A quadrilateral in the magnetic field B = 2

The vertices are (0, 0), (4, 0), (7, 1) and (2, 3). Bound the lowest eigenvalue λ₁ of the continuum (−i∇ − A)², with curl A = B and hard walls.

Bounds, including that on |A|, are rounded outwards (lower ones down, upper ones up). Percentages come from the printed bounds.

The flux is 2×11.5/2π = 3.66 quanta. Take A = B(−0.8y + 1.2, 0.2x − 0.4).

corner | A/B | squared
(0, 0) | (1.2, −0.4) | 1.6
(4, 0) | (1.2, 0.4) | 1.6
(7, 1) | (0.4, 1) | 1.16
(2, 3) | (−1.2, 0) | 1.44

So |A| ≤ 1.27B, and by the triangle inequality no √λₙ moves faster than 1.27 per unit of B. If the bound so carried for level n exceeds Ritz value n − 1, Lehmann–Goerisch restores tight lower bounds below n. Each step thus spends at least one level. At B = 0, where Lehmann–Goerisch starts the chain from Liu's bound on a higher level, 2.1934 ≤ λ₁ ≤ 2.1935. Each row carries one bound to the next field, checks it against the Ritz value below it, and encloses λ₁ there.

at the old B | new B | carried bound | Ritz | λ₁
λ₂₈ ≥ 38.41 | 0.02 | (√38.41 − 0.0254)² ≥ 38.09 | λ₂₇ ≤ 36.44 | 2.193 to 2.194
λ₂₆ ≥ 35.52 | 0.04 | (√35.52 − 0.0254)² ≥ 35.21 | λ₂₅ ≤ 34.68 | 2.193 to 2.194
λ₂₃ ≥ 32.27 | 0.06 | (√32.27 − 0.0254)² ≥ 31.98 | λ₂₂ ≤ 30.53 | 2.193 to 2.194
λ₂₁ ≥ 29.52 | 0.1 | (√29.52 − 0.0508)² ≥ 28.97 | λ₂₀ ≤ 28.30 | 2.194 to 2.195
λ₁₉ ≥ 27.69 | 0.22 | (√27.69 − 0.1524)² ≥ 26.10 | λ₁₈ ≤ 25.57 | 2.200 to 2.201
λ₁₈ ≥ 25.37 | 0.28 | (√25.37 − 0.0762)² ≥ 24.60 | λ₁₇ ≤ 23.91 | 2.204 to 2.205
λ₁₆ ≥ 23.40 | 0.32 | (√23.40 − 0.0508)² ≥ 22.91 | λ₁₅ ≤ 22.46 | 2.208 to 2.209
λ₁₅ ≥ 22.32 | 0.44 | (√22.32 − 0.1524)² ≥ 20.90 | λ₁₄ ≤ 20.64 | 2.221 to 2.222
λ₁₄ ≥ 20.48 | 0.54 | (√20.48 − 0.127)² ≥ 19.34 | λ₁₃ ≤ 19.20 | 2.235 to 2.236
λ₁₂ ≥ 18.66 | 0.7 | (√18.66 − 0.2032)² ≥ 16.94 | λ₁₁ ≤ 16.73 | 2.263 to 2.264
λ₁₁ ≥ 16.65 | 0.82 | (√16.65 − 0.1524)² ≥ 15.42 | λ₁₀ ≤ 15.27 | 2.289 to 2.290
λ₁₀ ≥ 15.20 | 0.88 | (√15.20 − 0.0762)² ≥ 14.61 | λ₉ ≤ 14.42 | 2.303 to 2.304
λ₉ ≥ 14.38 | 1.04 | (√14.38 − 0.2032)² ≥ 12.88 | λ₈ ≤ 12.70 | 2.347 to 2.348
λ₈ ≥ 12.66 | 1.14 | (√12.66 − 0.127)² ≥ 11.77 | λ₇ ≤ 11.68 | 2.377 to 2.378
λ₇ ≥ 11.64 | 1.32 | (√11.64 − 0.2286)² ≥ 10.13 | λ₆ ≤ 9.959 | 2.439 to 2.440
λ₆ ≥ 9.945 | 1.48 | (√9.945 − 0.2032)² ≥ 8.704 | λ₅ ≤ 8.561 | 2.501 to 2.502
λ₅ ≥ 8.556 | 1.62 | (√8.556 − 0.1778)² ≥ 7.547 | λ₄ ≤ 7.451 | 2.561 to 2.562
λ₄ ≥ 7.444 | 1.9 | (√7.444 − 0.3556)² ≥ 5.630 | λ₃ ≤ 5.592 | 2.694 to 2.695
λ₃ ≥ 5.584 | 2 | (√5.584 − 0.127)² ≥ 4.999 | λ₂ ≤ 3.959 | 2.74634 to 2.74638

After 19 steps with 551 quintic functions (6.5 s), 2.74634 ≤ λ₁ ≤ 2.74638, a width of 0.0072% of the magnetic shift, which is about 2.74638 − 2.1934 = 0.55298. Also 3.958 ≤ λ₂ ≤ 3.959. The Landau bound λ₁ ≥ B reaches 73% of λ₁, and the diamagnetic bound, which is the field-free 2.1934, reaches 80%. Uncertified, the field-free state has the position covariance C ≈ [0.528, −0.020; −0.020, 0.214], so its shift B² det C/tr C ≈ 0.607 in the best linear gauge is 1.10 times the true one.